Quantum bond vibrations in a C₁₆H₁₀⁻ skeleton with three five-membered rings and one seven-membered ring

In a Su–Schrieffer–Heeger model without Coulomb terms, 17 π electrons in all, each of spin ½, move on 16 carbon atoms, bonded along 1–2–3–4–5–6–7–1, 4–10–9–8–5, 8–13–12–11–9, 11–16–15–14–12. The one-electron matrix h has −t on each of the 19 bonds, and each t is the coordinate of its own untruncated oscillator, with the potential (t − 1)²/κ and the quantum ω. In units of an unstrained bond's hopping, κ = 1 and ω = 0.05. Enclose the ground energy E, counted from the free oscillators' zero-point energy.

Bounds are rounded outwards (lower ones down, upper ones up), and both terms of a bond's energy are rounded so as to lower it. The tables' gaps come from the printed numbers.

At t = 1, det(x + h) = x¹⁶ − 19x¹⁴ + 143x¹² − 6x¹¹ − 547x¹⁰ + 62x⁹ + 1128x⁸ − 220x⁷ − 1210x⁶ + 314x⁵ + 588x⁴ − 154x³ − 104x² + 20x + 5. The occupied Hückel levels are −2.562, −2.116, −1.653, −1.422, −1.136, −1.092, −0.539, −0.413, 0.163, the last singly, which before rounding give −21.701. A Lewis structure that doubles 1–7, 2–3, 4–10, 5–6, 8–9, 11–16, 12–13, at t = 2, gives E ≤ −7·3 = −21.

At any geometry the electrons' energy is at least −tr|X| + μ, with X = h − μ, and tr|X| ≤ tr(A + XA⁻¹X)/2 for every matrix A > 0. That is quadratic in the t's, so H lies above a set of softened harmonic oscillators. For μ = 0 and a diagonal A, each atom adds −A/2. A bond gains −ct², with c the mean of 1/A on its two atoms, and its ground energy is −c/(1 − κc) + (ω/2)(√(1 − κc) − 1).
A = 2.5, as in McClelland's bound, gives E ≥ −16·1.25 − 19(0.6667 + 0.0057) = −32.7756. Better, take A = 2.4 on the ten atoms with two bonds and 2.8 on the six atoms with three bonds:
six bonds of type 2–2: c = 5/12, 1 − κc = 7/12, energy −0.7143 − 0.006
eight bonds of type 2–3: c = 65/168, 1 − κc = 103/168, energy −0.6311 − 0.0055
five bonds of type 3–3: c = 5/14, 1 − κc = 9/14, energy −0.5556 − 0.005
So E ≥ −(10·2.4 + 6·2.8)/2 − 6·0.7203 − 8·0.6366 − 5·0.5606 = −32.6176.

From above, relaxing the bonds to t = 1 + κp, with p the bond order, moves the levels to −3.93, −3.33, −2.67, −2.33, −1.82, −1.67, −0.85, −0.72, 0.23, at an elastic cost of 6.376. From the unrounded levels, that determinant gives E ≤ −28.036, and mixing in states with one phonon and one electron–hole pair gives E ≤ −28.083 (40 ms). The tables give upper minus lower bound relative to the upper bound's gain over Hückel, here 6.382. The choice A = |X|, with μ at the Fermi level, makes the inequality exact at one geometry, but here μ lies on the half-filled level, so |X| is singular. The first two rows are worked above, and the last bound is a separate certificate with a full matrix A.
A | E ≥ | gap
a number | −32.7756 | 74%
by number of bonds | −32.6176 | 71%
optimized (0.3 s) | −28.462 | 5.9%

The optimized A leaves frequencies of 0.08 to 0.80 times ω. Against the determinant it loses 0.426, 46% of that in the potential's minimum and 54% in zero-point energy, while the phonon admixture gains 0.047. Uncertified:
bonds | relaxed t | mean t in the lower bound
1–2 | 1.54 | 1.56
1–7 | 1.73 | 1.69
2–3 | 1.73 | 1.70
3–4, 12–13 | 1.53 | 1.53
4–5 | 1.37 | 1.38
4–10 | 1.62 | 1.60
5–6 | 1.71 | 1.66
5–8 | 1.44 | 1.45
6–7 | 1.55 | 1.58
8–9 | 1.49 | 1.48
8–13 | 1.62 | 1.61
9–10 | 1.62 | 1.63
9–11 | 1.39 | 1.39
11–12 | 1.52 | 1.51
11–16, 15–16 | 1.61 | 1.61
12–14 | 1.52 | 1.52
14–15 | 1.69 | 1.68

one change | range of relaxed t | E ≥, optimized A | E ≤ | gap
ω = 0.03 | as above | −28.370 | −28.065 | 4.8%
ω = 0.3 | as above | −29.453 | −28.275 | 18%
ω = 0.5 | as above | −30.131 | −28.398 | 26%
ω = 1 | as above | −31.639 | −28.642 | 43%
κ = 0.1 | 1.04 to 1.07 | −22.409 | −22.338 | 11%
κ = 0.2 | 1.08 to 1.14 | −23.086 | −22.976 | 8.6%
κ = 0.3 | 1.12 to 1.21 | −23.758 | −23.613 | 7.6%
κ = 1.2 | 1.43 to 1.90 | −29.830 | −29.366 | 6.1%
κ = 1.5 | 1.53 to 2.19 | −31.919 | −31.299 | 6.5%